Local energies for the quantum dimer model on a graph of ten sites and 18 bonds

The bonds ⟨ij⟩ are 1–2, 1–3, 2–3, 2–4, 2–5, 3–5, 3–6, 4–5, 4–7, 5–6, 5–7, 5–8, 6–8, 6–9, 7–8, 8–9, 8–10, 9–10. The states are the coverings of all sites by disjoint bonds. Each way of re-pairing two dimers has amplitude −t, and adds v to the energy of the covering that allows it. Enclose the lowest eigenvalue E₀ for
  (a) t = 2; v = 5
  (b) t = 1; v = −4

Bounds are rounded outwards (lower ones down, upper ones up). Percentages come from the rounded numbers as printed.

(a) No off-diagonal element is positive, so by Perron–Frobenius some ground state is nonnegative and has every symmetry. The amplitudes are ψ₁ on [1–2 3–5 4–7 6–8 9–10], ψ₂ on [1–2 3–5 4–7 6–9 8–10], ψ₃ on [1–2 3–6 4–5 7–8 9–10], ψ₄ on [1–2 3–6 4–7 5–8 9–10], ψ₅ on [1–3 2–4 5–6 7–8 9–10], ψ₆ on [1–3 2–4 5–7 6–8 9–10], ψ₇ on [1–3 2–4 5–7 6–9 8–10], ψ₈ on [1–3 2–5 4–7 6–8 9–10], ψ₉ on [1–3 2–5 4–7 6–9 8–10]. On the amplitudes, H acts as
  (Hψ)₁ = 15ψ₁ − 2ψ₂ − 2ψ₄ − 2ψ₈
  (Hψ)₂ = −2ψ₁ + 10ψ₂ − 2ψ₉
  (Hψ)₃ = 5ψ₃ − 2ψ₄
  (Hψ)₄ = −2ψ₁ − 2ψ₃ + 10ψ₄
  (Hψ)₅ = 5ψ₅ − 2ψ₆
  (Hψ)₆ = −2ψ₅ + 15ψ₆ − 2ψ₇ − 2ψ₈
  (Hψ)₇ = −2ψ₆ + 10ψ₇ − 2ψ₉
  (Hψ)₈ = −2ψ₁ − 2ψ₆ + 15ψ₈ − 2ψ₉
  (Hψ)₉ = −2ψ₂ − 2ψ₇ − 2ψ₈ + 15ψ₉
The row sums are 9, 6, 3, 6, 3, 9, 6, 9, 9, so E₀ ≥ 3 (Gershgorin).

For any positive ψ, the lowest level is a weighted average of the entry-by-entry ratios Hψ/ψ, as the overlap of ψ with that nonnegative ground state shows. So the least ratio is a lower bound (Barta), while ⟨H⟩ is an upper bound. ψ = (1, 1, 2, 1, 2, 1, 1, 1, 1) gives Hψ = (9, 6, 8, 4, 8, 7, 6, 9, 9), with ratios 9, 6, 4, 4, 4, 7, 6, 9, 9. The least gives E₀ ≥ 4, and ⟨H⟩ = (9 + 6 + 16 + 4 + 16 + 7 + 6 + 9 + 9)/(1 + 1 + 4 + 1 + 4 + 1 + 1 + 1 + 1) = 82/15 ≤ 5.4667.

ψ = (2, 2, 18, 7, 3, 1, 1, 1, 1) gives Hψ = (10, 14, 76, 30, 13, 5, 6, 7, 7), with ratios of about 5, 7, 4.22, 4.29, 4.33, 5, 6, 7, 7. The least gives E₀ ≥ 38/9 ≥ 4.2222, and ⟨H⟩ = (20 + 28 + 1368 + 210 + 39 + 5 + 6 + 7 + 7)/(4 + 4 + 324 + 49 + 9 + 1 + 1 + 1 + 1) = 845/197 ≤ 4.2894.

Hence 4.2222 ≤ E₀ ≤ 4.2894, a gap of 9.5% of the trial energy's depth below the best unsymmetrized configuration (at 5). Numerically (uncertified) E₀ ≈ 4.2494, so the upper bound has 60% of the slack.

(b) Now
  (Hψ)₁ = −12ψ₁ − ψ₂ − ψ₄ − ψ₈
  (Hψ)₂ = −ψ₁ − 8ψ₂ − ψ₉
  (Hψ)₃ = −4ψ₃ − ψ₄
  (Hψ)₄ = −ψ₁ − ψ₃ − 8ψ₄
  (Hψ)₅ = −4ψ₅ − ψ₆
  (Hψ)₆ = −ψ₅ − 12ψ₆ − ψ₇ − ψ₈
  (Hψ)₇ = −ψ₆ − 8ψ₇ − ψ₉
  (Hψ)₈ = −ψ₁ − ψ₆ − 12ψ₈ − ψ₉
  (Hψ)₉ = −ψ₂ − ψ₇ − ψ₈ − 12ψ₉
The row sums are −15, −10, −5, −10, −5, −15, −10, −15, −15, so E₀ ≥ −15.

ψ = (3, 1, 1, 1, 1, 3, 1, 4, 3) gives Hψ = (−42, −14, −5, −12, −7, −42, −14, −57, −42), with ratios −14, −14, −5, −12, −7, −14, −14, −14.25, −14. The least gives E₀ ≥ −57/4 = −14.25, and ⟨H⟩ = (−126 − 14 − 5 − 12 − 7 − 126 − 14 − 228 − 126)/(9 + 1 + 1 + 1 + 1 + 9 + 1 + 16 + 9) = −329/24 ≤ −13.7083.

ψ = (11, 4, 1, 2, 2, 11, 4, 17, 12) gives Hψ = (−155, −55, −6, −28, −19, −155, −55, −238, −169), with ratios of about −14.09, −13.75, −6, −14, −9.5, −14.09, −13.75, −14, −14.08. The least gives E₀ ≥ −155/11 ≥ −14.0910, and ⟨H⟩ = (−1705 − 220 − 6 − 56 − 38 − 1705 − 220 − 4046 − 2028)/(121 + 16 + 1 + 4 + 4 + 121 + 16 + 289 + 144) = −14.

Hence −14.0910 ≤ E₀ ≤ −14, a gap of 4.6% of the trial energy's depth below the best unsymmetrized configuration (at −12). Numerically E₀ ≈ −14.0215, so the lower bound has 76% of the slack.